Enclosing the natural occupation numbers of VO₂⁺

VO₂⁺ lies in the yz plane, with z pointing from V along the bisector of its two equal bonds. It has V–O = 1.54 Å and ∠OVO = 106°. Ĥ is the Coulomb Hamiltonian of 10 electrons (28 more are frozen) in 9 orbitals: 5b₂² 1a₂² 3b₁² 9a₁² 6b₂² of Hartree–Fock (RHF) in def2-TZVP, and the lowest 4 of the 6 virtual combinations closest to the MINAO space. Its rounded integrals define a finite-basis problem, not the continuum one. Energies are in mEh, with totals counted from E(RHF) = −1092.219 Eh. The Fock levels are 5b₂ −855 (64% on O), 1a₂ −805 (66% on O), 3b₁ −780 (79% on O), 9a₁ −777 (77% on O), 6b₂ −740 (99% on O), 10a₁ −250 (88% on V), 4b₁ −201 (79% on V), 11a₁ −171 (80% on V) and 2a₂ −166 (66% on V). Percentages are uncertified weights of orbitals on sets of like atoms and, below, of vectors in excitations i → a of the RHF determinant (only the largest are listed).

ψ is the lowest of 1368 ¹A₁ states (in C₂v), and n₁ ≥ … ≥ n₉ are the eigenvalues of its spin-summed one-electron density matrix. Given sharp floors L under its energy and β under the next level, bound them from the energies E and occupations of trial states φ: Ritz vectors in the Hartree–Fock determinant's Krylov spaces. Bounds are rounded outwards. Widths are taken from the printed bounds; other table entries, intermediate steps and diagnostics use unrounded values.

As an exception, sums of occupations come from their rounded bounds. The margin (±) from Weyl's inequality is rounded up.

The second ¹A₁ level (40% 9a₁ → 10a₁), rounded down, is β = 20. A verified Cholesky factorization of Ĥ − β plus a rank-one term proves that only ψ lies below it (this step needs the whole matrix, and is not timed below). A converged Temple bound gives L ≈ −142.832. By Eckart, the angle between φ and ψ has sin²θ ≤ (E − L)/(β − L). Half of any orbital's occupation is a probability, sin²α, and no measurement separates two states by more than their angle, so α moves by at most θ. By min–max this holds for each n_k.

Krylov 4 lies 4.8792 above L, so θ ≤ arcsin √(4.8792/162.832) ≈ 0.1740. Its n₆ = 0.1221 has α = 0.2497, so ψ's lies between 2 sin²(0.2497 − θ) and 2 sin²(0.2497 + θ), in [0.011, 0.339]. Its n₅ = 1.8920 has α = 1.3363, so ψ's lies between 2 sin²(1.3363 − θ) and 2 sin²(1.3363 + θ), in [1.684, 1.993]. Weyl's inequality with the trace distance gives only n₆ = 0.1221 ± 0.347, which does not even prove it positive. The last column divides by the uncertified true n₆ = 0.119.
φ | dimension | ms to find φ | E − L | θ ≤ | true θ (uncertified) | n₅ of φ | of ψ | n₆ of φ | of ψ | width/n₆
RHF | 1 | <0.1 | 143 | 1.22 | 0.43 | 2 | [0.245, 2] | 0 | [0, 1.755] | 15
Krylov 2 | 2 | 3 | 38.9 | 0.511 | 0.22 | 1.9454 | [1.215, 2] | 0.0621 | [0, 0.806] | 6.8
Krylov 4 | 4 | 4 | 4.88 | 0.174 | 0.096 | 1.8920 | [1.684, 1.993] | 0.1221 | [0.011, 0.339] | 2.8
Krylov 6 | 6 | 6 | 1.36 | 0.0914 | 0.056 | 1.8873 | [1.788, 1.957] | 0.1264 | [0.052, 0.230] | 1.5
Krylov 8 | 8 | 7 | 0.332 | 0.0452 | 0.030 | 1.8861 | [1.840, 1.925] | 0.1241 | [0.084, 0.172] | 0.74
Krylov 12 | 12 | 10 | 0.0271 | 0.0129 | 0.0088 | 1.8861 | [1.873, 1.898] | 0.1208 | [0.108, 0.134] | 0.22
Krylov 16 | 16 | 13 | 0.00173 | 0.00327 | 0.0025 | 1.8866 | [1.8835, 1.8896] | 0.1192 | [0.1161, 0.1223] | 0.052

With Krylov 16's θ ≤ 0.00327:
occupation | φ's natural orbital | in φ | α | in ψ
n₁ | 60% 6b₂ | 1.9875 | 1.4916 | [1.9864, 1.9885]
n₂ | 60% 5b₂ | 1.9654 | 1.4390 | [1.9637, 1.9672]
n₃ | 100% 9a₁ | 1.9290 | 1.3812 | [1.9265, 1.9314]
n₄ | 100% 1a₂ | 1.8892 | 1.3332 | [1.8861, 1.8922]
n₅ | 100% 3b₁ | 1.8866 | 1.3304 | [1.8835, 1.8896]
n₆ | 100% 2a₂ | 0.1192 | 0.2466 | [0.1161, 0.1223]
n₇ | 100% 4b₁ | 0.1063 | 0.2326 | [0.1033, 0.1093]
n₈ | 52% 10a₁ | 0.1023 | 0.2281 | [0.0994, 0.1052]
n₉ | 52% 11a₁ | 0.0146 | 0.0856 | [0.0135, 0.0158]

The weak occupations, from n₆ on, add up to [0.332, 0.353], while 10 less the others gives [0.331, 0.354]. Between 0.02 and 1.98, a common rule for choosing active orbitals, lie n₂ to n₈, and provably no others. Lowering L by 0.1 would widen n₆ to [0.096, 0.144], by 1 to [0.056, 0.204] and by 10 to [0, 0.443].

Varying V–O, with new orbitals, Krylov 16 gives:
V–O | E − L | β − L | θ ≤ | n₅ of φ | of ψ | n₆ of φ | of ψ
1.40 Å | 5.95×10⁻⁵ | 224 | 0.000516 | 1.9325 (3b₁) | [1.93208, 1.93283] | 0.0759 (11a₁) | [0.07548, 0.07628]
1.54 Å | 0.00173 | 163 | 0.00327 | 1.8866 (3b₁) | [1.8835, 1.8896] | 0.1192 (2a₂) | [0.1161, 0.1223]
1.70 Å | 0.0379 | 114 | 0.0183 | 1.8423 (3b₁) | [1.822, 1.862] | 0.1670 (2a₂) | [0.147, 0.188]

So n₆ rises at each step from 1.40 Å to 1.70 Å.